Sturmian bounds for Li₃H₂¹⁰⁺ as a piece of the body-centred cubic lattice

Nuclei 1–5, of charges 1, 3, 1, 3, 3, are fixed at (0,0,0), (0,2,0), (1,1,1), (2,0,0) and (2,2,2), in units of 1.2/√3. An electron in ℝ³, at distances r₁, …, r₅ from them, has H = −½Δ − 1/r₁ − 3/r₂ − 1/r₃ − 3/r₄ − 3/r₅ in atomic units. We enclose its ground energy E.

Bounds are rounded outwards (lower ones down, upper ones up), and the ratios Mv/v up for E's lower bound and down for its upper one. Gaps and percentages of −E come from the printed bounds.

The point group Cs makes the sites within {2,4} equivalent. The table gives the distances Rᵢⱼ, the potential of the other charges Zⱼ, and ⟨H⟩ (rounded up) in each nucleus's own 1s orbital. Distances, overlaps and matrices are shown rounded, but used unrounded.
site | to 1 | to 2 | to 3 | to 4 | to 5 | Σ Zⱼ/Rᵢⱼ | 1s energy
1 | 0 | 1.39 | 1.2 | 1.39 | 2.4 | 6.41 | −6.06
2 | 1.39 | 0 | 1.2 | 1.96 | 1.96 | 4.62 | −9.11
3 | 1.2 | 1.2 | 0 | 1.2 | 1.2 | 8.33 | −7.17
5 | 2.4 | 1.96 | 1.2 | 1.96 | 0 | 4.31 | −8.80
Site 2 gives E ≤ −9.11, and merging all 11 units of charge gives E ≥ −60.5.

In the inner product of −½Δ + k²/2, k/rᵢ = Σₙ Pᵢₙ/n, where Pᵢₙ projects on the n² Sturmians of shell n about site i (hydrogen orbitals, all with exponent k). So H ≥ −k²/2 exactly when K = Σ ZᵢPᵢₙ/n is at most k (Birman–Schwinger). Past shell N, replacing 1/n by 1/(N+1) raises K and gives a lower bound on E, while replacing it by 0 gives an upper bound. As Σₙ Pᵢₙ = 1, either leaves a finite matrix.

For N = 1, K ≤ 5.5 + ½Σ ZᵢPᵢ₁, and that sum's nonzero eigenvalues are those of Mᵢⱼ = S(Rᵢⱼ)Zⱼ, with the overlap S(R) = (1+kR)e^(−kR). For a positive v, the top one lies between the least and greatest (Mv)ᵢ/vᵢ (Collatz–Wielandt). At k = 7.1, S(1.2) = 0.0019, S(1.39) = 0.00058 and the rest are under 0.0005. With v = 1 the greatest ratio is 3.003. So K ≤ 5.5 + 3.003/2 ≤ 7.1, and E ≥ −25.205.
For the upper bound, K ≥ Σ ZᵢPᵢ₁. At k = 3.1, S(1.2) = 0.114, S(1.39) = 0.072, S(1.96) = 0.016 and S(2.4) = 0.0050. Here are M, with its columns summed over equivalent sites, and a v:
M | 1 | 2,4 | 3 | 5 | v | Mv/v
1 | 1 | 0.433 | 0.114 | 0.015 | 0 | –
2 | 0.072 | 3.049 | 0.114 | 0.049 | 3 | 3.119
3 | 0.114 | 0.686 | 1 | 0.343 | 1 | 3.745
5 | 0.005 | 0.098 | 0.114 | 3 | 2 | 3.203
So K reaches 3.119 ≥ 3.1, and E ≤ −4.805.

More shells, with k tuned, give these bounds in interval arithmetic. Only functions invariant under Cs are needed, as the ground state is positive.
N | functions | tail 11/(N+1) | lower | upper | gap/(−E) | time
1 | 4 | 11/2 | −24.6 | −4.9 | 207% | 20 ms
2 | 17 | 11/3 | −16.1 | −5.7 | 109% | 20 ms
3 | 44 | 11/4 | −12.6 | −7.2 | 57% | 20 ms
4 | 90 | 11/5 | −11.0 | −8.4 | 27% | 30 ms
6 | 259 | 11/7 | −9.94 | −9.18 | 8.0% | 60 ms
8 | 564 | 11/9 | −9.72 | −9.38 | 3.6% | 0.3 s
12 | 1742 | 11/13 | −9.62 | −9.50 | 1.3% | 2.9 s
From N = 8 to 12 the gap falls like N^−2.6. The upper bound passes site 2's −9.11 by N = 6. An uncertified Ritz calculation in 278 Gaussians gives −9.57.

A cut only misprices the weight beyond it. Here, uncertified, are the N = 12 trial state's weights ⟨Pᵢₙ⟩ in percent, the Gaussians' ⟨1/rᵢ⟩ = −∂E/∂Zᵢ, and the same derivative of the N = 2 lower bound.
site | n=1 | 2 | 3 | 4 | 5 | 6 | 7 | n>7 | ⟨1/rᵢ⟩ | at N=2
1 | 1.6 | 8.9 | 24.1 | 29.3 | 15.3 | 5.3 | 4.6 | 10.9 | 0.766 | 1.88
2 | 29.7 | 11.7 | 10.6 | 13.6 | 12.9 | 7.2 | 4.0 | 10.3 | 1.42 | 3.23
3 | 11.4 | 23.9 | 25.3 | 19.7 | 8.9 | 2.2 | 2.5 | 6.1 | 1.12 | 1.89
5 | 8.6 | 5.4 | 9.6 | 18.6 | 22.0 | 13.1 | 6.2 | 16.5 | 0.814 | 2.96
So ⟨−½Δ⟩ ≈ −9.569 + 0.766 + 6×1.42 + 1.12 + 3×0.814 ≈ 3.3. Cutting only some sites from 8 shells to 2 drops the lower bound from −9.719 to −14.01 for {2,4} (45% of −E), −11.53 for {5} (19%), −10.10 for {1} (4.0%) and −9.972 for {3} (2.7%).

Changing the charge of {5}, at N = 8:
charge | E
0.75 | [−8.38, −8.09]
1.5 | [−8.81, −8.49]
2.25 | [−9.24, −8.90]
3 | [−9.72, −9.38]
3.75 | [−12.0, −10.8]
4.5 | [−15.4, −13.3]
E is concave in it, with slope −⟨1/r₅⟩. So the chords from 3 to 0.75 and 3.75 prove 0.44 ≤ ⟨1/r₅⟩ ≤ 3.50.